Density-matrix bounds for H₂BPH⁻ as B–P–H3 bends, (8e, 8o)

The model geometry is planar Cs, with these bond lengths in Å: B–P 1.82; B–H1 1.23; B–H2 1.22; P–H3 1.44. Angles: H1–B–P 119°, H2–B–P 125°, H3–P–B 99°. Dihedral: H1–B–P–H3 180°. From there the angle B–P–H3 is set to θ = 75°, 90°, 105°, 120°, 135°, 150°, 165° and 180°, the two arms turning rigidly in the molecular plane. At each point H is the Coulomb Hamiltonian of 8 electrons in the 8 natural orbitals of a ¹A′ CASSCF/def2-SVP solution, with 8 inner orbitals (7 a′, 1 a″) kept full. This finite model is defined by its integrals in double precision, and its lower bounds say nothing about the continuum.

Orbitals at 105° (Cs labels; main atomic weights):
1 (a′): σ(B–H1); H1 1s 47%, B 2p 32%
2 (a′): σ(B–P, P–H3); P 3p 50%, H3 1s 27%
3 (a′): σ(B–P, P–H3); P 3p 46%, H3 1s 23%
4 (a″): π(B–P); P 3p 69%, B 2p 30%
5 (a″): π*(B–P); B 2p 66%, P 3p 31%
6 (a′): σ*(B–P, P–H3); B 2s 25%, P 3p 21%, P 3s 17%
7 (a′): σ*(B–P, P–H3); P 3p 50%, H3 1s 27%
8 (a′): σ*(B–H1); H1 1s 36%, B 2p 35%

E(θ) is H's lowest singlet eigenvalue, in millihartree (mEh) from −367.022 hartree. The correlation energy will mean its depth below the restricted Hartree–Fock solution of H that is reached from Φ, the closed-shell determinant of these orbitals with most weight in that state. How do the lower bounds hold up along this path, and do MP2 or coupled cluster fall below them?

Energy bounds are rounded outwards (lower ones down, upper ones up), and MP2, CCSD and CCSD(T) energies towards E. The bounds' gaps, and the percentages that follow, come from the printed numbers.

⟨H⟩ is linear in the one- and two-electron density matrices (the moments), so its minimum under conditions that every state obeys is a lower bound, here certified in interval arithmetic. The minimizing moments are called the optimum. With annihilators a, occupations n = a†a and their total N, ⟨B†B⟩ ≥ 0 for any linear combination B of monomials aa (D), a†a† (Q) or a†a (G). For aaa (T1) or a†aa (T2), the three-electron terms cancel in ⟨B†B + BB†⟩ ≥ 0. The moments are spin-invariant, and obey the sum rules ⟨X(N − 8)⟩ = ⟨XS_z⟩ = 0 for X = 1 or a†a.

Full CI gives the trial state Ψ (¹A′), which is numerically exact, so the gaps below are the lower bounds' own slack.
θ | natural occupations | weight of Φ | correlation energy | E ≤
75° | 1.98 1.97 1.97 1.95 0.05 0.04 0.02 0.02 | 0.94 | 70.8 | −52.464
90° | 1.98 1.98 1.97 1.95 0.05 0.03 0.02 0.02 | 0.94 | 67.7 | −66.140
105° | 1.98 1.98 1.97 1.94 0.06 0.03 0.02 0.02 | 0.94 | 67.1 | −67.763
120° | 1.98 1.98 1.97 1.94 0.06 0.03 0.02 0.02 | 0.94 | 68.2 | −58.357
135° | 1.98 1.98 1.97 1.94 0.06 0.04 0.02 0.02 | 0.93 | 70.8 | −39.499
150° | 1.98 1.97 1.97 1.93 0.07 0.05 0.02 0.01 | 0.93 | 74.3 | −13.901
165° | 1.98 1.97 1.96 1.93 0.07 0.05 0.02 0.01 | 0.92 | 77.2 | 12.902
180° | 1.98 1.98 1.96 1.92 0.08 0.05 0.02 0.01 | 0.92 | 76.9 | 28.123

Lower bounds, with each gap as a share of the correlation energy:
θ | DQ | DQG | DQG+T1 | DQG+T1+T2
75° | −358 (432%) | −61.39 (13%) | −54.53 (2.9%) | −52.699 (0.33%)
90° | −409 (506%) | −73.86 (11%) | −67.789 (2.4%) | −66.334 (0.29%)
105° | −485 (622%) | −75.53 (12%) | −69.475 (2.6%) | −67.951 (0.28%)
120° | −542 (709%) | −66.29 (12%) | −60.274 (2.8%) | −58.558 (0.29%)
135° | −566 (744%) | −47.68 (12%) | −41.66 (3.1%) | −39.728 (0.32%)
150° | −585 (769%) | −22.51 (12%) | −16.36 (3.3%) | −14.177 (0.37%)
165° | −594 (786%) | 3.44 (12%) | 10.08 (3.7%) | 12.582 (0.41%)
180° | −463 (639%) | 18.58 (12%) | 25.25 (3.7%) | 27.813 (0.40%)
mean seconds | 0.1 | 0.2 | 0.6 | 4.7

Next is the DQG optimum, uncertified. An eigenvalue is the least value of a condition's mean square over B with coefficients of norm 1 (– if above −10⁻⁵).
θ | DQG gap | largest difference from Ψ's occupations | T1 eigenvalue | T2 eigenvalue | gap closed by T1
75° | 8.926 | 0.010 | −0.0079 | −0.011 | 77%
90° | 7.72 | 0.0083 | −0.0069 | −0.0099 | 79%
105° | 7.767 | 0.0088 | −0.0069 | −0.010 | 78%
120° | 7.933 | 0.0098 | −0.0069 | −0.011 | 76%
135° | 8.181 | 0.011 | −0.0069 | −0.010 | 74%
150° | 8.609 | 0.014 | −0.0075 | −0.011 | 71%
165° | 9.462 | 0.015 | −0.0086 | −0.013 | 70%
180° | 9.543 | 0.016 | −0.0088 | −0.012 | 70%

At 105°, Ψ has the leading weights |22220000⟩ 0.940, |22202000⟩ 0.020, |21120110⟩ 0.0045 (digits are occupations of that point's natural orbitals, in order). The DQG optimum violates T2, for example on orbitals 1 [σ(B–H1)], 4 [π(B–P)], 6 [σ*(B–P, P–H3)] and 8 [σ*(B–H1)]. Take B₁ = a†₄↓a₆↑a₁↑ and B₂ = a†₄↓a₈↑a₁↑ (braces are anticommutators).
rounded mean of | Ψ | DQG
{B₁†, B₁} = n₁↑(1−n₄↓)n₆↑ + (1−n₁↑)n₄↓(1−n₆↑) = n₄↓ − n₁↑n₄↓ + n₁↑n₆↑ − n₄↓n₆↑ | 0.0098 | 0.0066
{B₂†, B₂} = n₁↑(1−n₄↓)n₈↑ + (1−n₁↑)n₄↓(1−n₈↑) | 0.0026 | 0.0005
{B₁†, B₂} = [n₁↑(1−n₄↓) − (1−n₁↑)n₄↓]a†₆↑a₈↑ = (n₁↑ − n₄↓)a†₆↑a₈↑ | 0.0034 | 0.0037
In the last column the cross term's size exceeds the Cauchy–Schwarz limit √(0.0066×0.0005) = 0.0018. For B = B₁ − 2B₂, ⟨B†B + BB†⟩ = 0.0066 + 4×0.0005 − 4×0.0037 = −0.0062, against 0.0066 in Ψ. Alone, this 2×2 block gives E ≥ −75.49, closing 0.5% of the gap.

That optimum also violates T1, for example on orbitals 1 [σ(B–H1)], 5 [π*(B–P)] and 8 [σ*(B–H1)]. Take B₁ = a₈↑a₅↓a₁↑ and B₂ = a₈↑a₅↑a₁↓.
rounded mean of | Ψ | DQG
{B₁†, B₁} = n₁↑n₅↓n₈↑ + (1−n₁↑)(1−n₅↓)(1−n₈↑) = 1 − n₁↑ − n₅↓ − n₈↑ + n₁↑n₅↓ + n₁↑n₈↑ + n₅↓n₈↑ | 0.0027 | 0.0001
{B₂†, B₂} = n₁↓n₅↑n₈↑ + (1−n₁↓)(1−n₅↑)(1−n₈↑) | 0.0027 | −0.0002
{B₁†, B₂} = [n₈↑ + (1−n₈↑)]a†₁↑a†₅↓a₅↑a₁↓ = a†₁↑a†₅↓a₅↑a₁↓ | 0.0001 | 0.0012
The last column's −0.0002 for B₂ is already impossible, and the cross term makes it worse. For B = B₁ − B₂, ⟨B†B + BB†⟩ = 0.0001 − 0.0002 − 2×0.0012 = −0.0025, against 0.0052 in Ψ. Alone, this 2×2 block gains next to nothing.

At 180°, where the DQG gap is largest in mEh, Ψ has the leading weights |22220000⟩ 0.922, |22202000⟩ 0.026, |22020200⟩ 0.010. The DQG optimum violates T1, for example on orbitals 1 [σ(B–P, P–H3)], 4 [π(B–P)] and 5 [π*(B–P)]. For B = a₅↑a₄↑a₁↑, {B†, B} = n₁↑n₄↑n₅↑ + (1−n₁↑)(1−n₄↑)(1−n₅↑) = 1 − n₁↑ − n₄↑ − n₅↑ + n₁↑n₄↑ + n₁↑n₅↑ + n₄↑n₅↑ has the mean 0.001 in Ψ, but −0.003 in that optimum. Alone, this inequality gives E ≥ 18.74, closing 1.7% of the gap.

That optimum also violates T2, for example on orbitals 4 [π(B–P)], 5 [π*(B–P)] and 6 [σ*(B–P, P–H3)]. Take B₁ = a†₄↓a₆↑a₅↑ and B₂ = a†₆↓a₅↑a₄↑.
rounded mean of | Ψ | DQG
{B₁†, B₁} = (1−n₄↓)n₅↑n₆↑ + n₄↓(1−n₅↑)(1−n₆↑) = n₄↓ − n₄↓n₅↑ − n₄↓n₆↑ + n₅↑n₆↑ | 0.9361 | 0.9383
{B₂†, B₂} = n₄↑n₅↑(1−n₆↓) + (1−n₄↑)(1−n₅↑)n₆↓ | 0.0037 | 0.0012
{B₁†, B₂} = [n₅↑ + (1−n₅↑)]a†₆↑a†₆↓a₄↓a₄↑ = a†₆↑a†₆↓a₄↓a₄↑ | −0.0489 | −0.0520
In the last column the cross term's size exceeds the Cauchy–Schwarz limit √(0.9383×0.0012) = 0.0336. For B = B₁ + 13B₂, ⟨B†B + BB†⟩ = 0.9383 + 169×0.0012 − 26×0.0520 = −0.2109, against 0.2900 in Ψ. Alone, this 2×2 block gives E ≥ 18.61, closing 0.3% of the gap.

MP2, CCSD (iterated from the CISD amplitudes) and CCSD(T) are floating-point values for the same H, on the restricted Hartree–Fock solution that Φ relaxes to.
θ | HOMO–LUMO gap (hartree) | MP2 | CCSD | CCSD(T)
75° | 0.49 | −34.7 | −51.89 | −52.21
90° | 0.48 | −47.5 | −65.54 | −65.93
105° | 0.47 | −48.7 | −67.13 | −67.55
120° | 0.47 | −38.4 | −57.67 | −58.14
135° | 0.47 | −18.3 | −38.73 | −39.26
150° | 0.47 | 8.7 | −13.03 | −13.64
165° | 0.46 | 36.4 | 13.87 | 13.20
180° | 0.46 | 51.6 | 29.10 | 28.43
All the values shown lie above the upper bounds, and so above E.

One point's lower bound and another's upper bound enclose E(180°) − E(105°), which the trial energies put at 95.886.
conditions | at least | at most | width over that
DQG | 18.58 − (−67.763) = 86.343 | 28.123 − (−75.53) = 103.653 | 18%
DQG+T1 | 25.25 − (−67.763) = 93.013 | 28.123 − (−69.475) = 97.598 | 4.8%
DQG+T1+T2 | 27.813 − (−67.763) = 95.576 | 28.123 − (−67.951) = 96.074 | 0.52%
DQG+T1+T2 proves that 105° is the lowest of these points in this orbital space, whereas DQG+T1 cannot rule out 90°.